Delsarte–Yudin bounds for 32 axes on ℝP⁵ with the double-Gaussian potential exp(−2.5r²) − 0.5 exp(−7.5r²)

N = 32 undirected axes in ℝ⁶ act as classical particles. Two at an angle θ have the distance r = sin θ. The energy E sums exp(−2.5r²) − 0.5 exp(−7.5r²) over all 496 pairs, and E₀ is its minimum. Particles may coincide.

Bounds are rounded outwards (lower ones down, upper ones up). Gaps and the slack on the trial come from the printed bounds, and shares of the slack are rounded so that they add up.

Write exp(−2.5r²) − 0.5 exp(−7.5r²) as f(t), with t = cos²θ. The zonal polynomials of ℝP⁵ are P₁ = (6t − 1)/5, P₂ = (80t² − 48t + 3)/35, P₃ = (112t³ − 120t² + 30t − 1)/21, P₄ = (2304t⁴ − 3584t³ + 1680t² − 240t + 5)/165, P₅ = (5632t⁵ − 11520t⁴ + 8064t³ − 2240t² + 210t − 3)/143, … By the addition theorem, each structure factor S_k = 1 + (1/16) Σ_pairs P_k(t) is a sum of squares. For h = Σ c_k P_k,
E = 512 c₀ − 16 h(1) + Σ_pairs (f − h) + 16 Σ_(k≥1) c_k S_k,
so E₀ ≥ 512 c₀ − 16 h(1) if h ≤ f and c₁, c₂, … ≥ 0. Numerically f = 0.138 + 0.356 P₁ + 0.183 P₂ − 0.0211 P₃ − 0.0722 P₄ − 0.0495 P₅ − 0.0226 P₆ + … The negative P₃ term rules out h = f.

Linear programs find h, and interval arithmetic proves h ≤ f. The dual optimum (uncertified) gives a particle w partners at each contact point t, and its first negative S_k shows the least degree worth trying next.
degree | t (w) with w ≥ 0.01 | f(t) | lower bound | next S_k ≤ −0.002 (k ≤ 14) | seconds
1 | 0.14 (31) | 0.116 | 57.35 | S₂ = −0.90 | 0.05
2 | 0.125 (30.5), 1 (0.52) | 0.111, 0.5 | 58.555 | – | 0.05

The best of 300 descents puts the particles on 25 sites, to within r = 0.02: 7 sites holding 2 and 18 sites holding 1. Between sites t runs from 2×10⁻⁵ to 0.404. Its S_k start 0.012, 0.19, 2.5, 0.92, 1.5, 1.5. Its verified energy gives 58.555 ≤ E₀ ≤ 59.250. Random positions average 68.343, so the correlation energy (the amount that the upper bound saves) is 9.093. Relative to the correlation energy, the gap is 21% at degree 1 and 7.6% at 2.

A short certificate is exactly
h = 0.1299 + 0.286 P₁ + 0.084 P₂,
with h ≤ f proved on 9 subintervals. It has h(1) = 0.4999 against f(1) = 0.5, so E₀ ≥ 58.510. Its slack on the trial is 0.740. From unrounded values, the S_k supply 42.5% of that, including S₁ (7.3%) and S₂ (35.2%). The table shares out the rest, assigning the trial's pairs to the nearest local minimum of f − h.
t | P₁, P₂ | f | h | pairs | share of slack
0.128 | −0.046, −0.052 | 0.1123 | 0.1122 | 489 | 57.4%
1 | 1, 1 | 0.5000 | 0.4999 | 7 | 0.1%

The same h gives E₀ ≥ 0.06495N² − 0.24995N for every N.
N | lower | trial's sites × occupancy | upper
30 | 50.956 | 5×2 + 20×1 | 51.606
31 | 54.668 | 5×2 + 21×1 | 55.392
32 | 58.510 | 7×2 + 18×1 | 59.250
33 | 62.482 | 5×2 + 23×1 | 63.366
34 | 66.583 | 5×2 + 24×1 | 67.547

Must particles come close? If all pairs have r ≥ r₀, h ≤ f is only needed there, and degree 14 gives E ≥ 58.705 for r₀ = 0.1, E ≥ 59.095 for r₀ = 0.2 and E ≥ 59.438 for r₀ = 0.3. The last exceeds the upper bound, so every ground state has a pair with r < 0.3.